Ground state of 3 logarithmic charges on the interval (−1, 3) beside 3 fixed charges

3 classical unit charges move on the interval (−1, 3), with the pair energy −ln|x − x′|. Each also has the energy U(x) = −(3/2) ln|x + 1| − (3/2) ln|x| − (1/2) ln|x − 3|, from a charge 3/2 fixed at −1, a charge 3/2 fixed at 0 and a charge 1/2 fixed at 3. Find the lowest energy E₀, and how many charges lie on each side of 0.

Bounds, including the cost of any other n, are rounded outwards (lower ones down, upper ones up). Gaps come from the printed bounds.

With the order fixed, and the number n of charges left of 0, every term is convex, so the energy lies above its tangent plane and a stationary point is that sector's minimum. Following Stieltjes, let y = Π(x − x_i). The force on x_i from the other mobile charges is y″/(2y′), and must equal U′ = −(3/2)/(x + 1) − (3/2)/x − (1/2)/(x − 3). So (x³ − 2x² − 3x)y″ + (7x² − 14x − 9)y′ vanishes at all 3 zeros of y, and is a multiple of y. The leading power fixes the factor as 27x + λ, with λ still free.

Moving 27xy to the left leaves a tridiagonal eigenvalue problem for λ:
1 ↦ −27x
x ↦ −20x² − 14x − 9
x² ↦ −11x³ − 32x² − 24x
x³ ↦ −54x³ − 45x²
The leading minors of λ minus this matrix, by the three-term recursion, are
λ
λ² + 14λ − 243
λ³ + 46λ² − 275λ − 7776
λ⁴ + 100λ³ + 1714λ² − 29556λ − 299619

The last has 4 real roots. Each gives a y with a different n, as isolating its zeros in interval arithmetic shows, so every sector is covered. Σx and E use the unrounded zeros.
λ | Σx | zeros | n | E, at least
−70.684 | −1.517 | −0.793, −0.507, −0.216 | 3 | 8.6119
−35.995 | 1.637 | −0.712, −0.337, 2.686 | 2 | −0.8420
−8.015 | 4.18 | −0.568, 1.955, 2.794 | 1 | −5.8953
14.694 | 6.245 | 1.213, 2.194, 2.838 | 0 | −7.282368
Each sector attains its E, so −7.282368 ≤ E₀ ≤ −7.282367, with n = 0. Any other n costs at least 1.3 more. For n = 0, y ≈ x³ − 6.245x² + 12.33x − 7.552.

Cluster bounds, for comparison. Averaging over all subsets of m charges, E is 6/(m(m − 1)) times the mean energy of a subset in the weaker field tU, with t = (m − 1)/2. The same equation gives a subset's minimum. The last column is the gap per pair, relative to the unit coupling.
m | t | best positions | minimum | factor | lower bound | gap
2 | 1/2 | 1.374, 2.787 | −2.73476 | 3 | −8.205 | 31%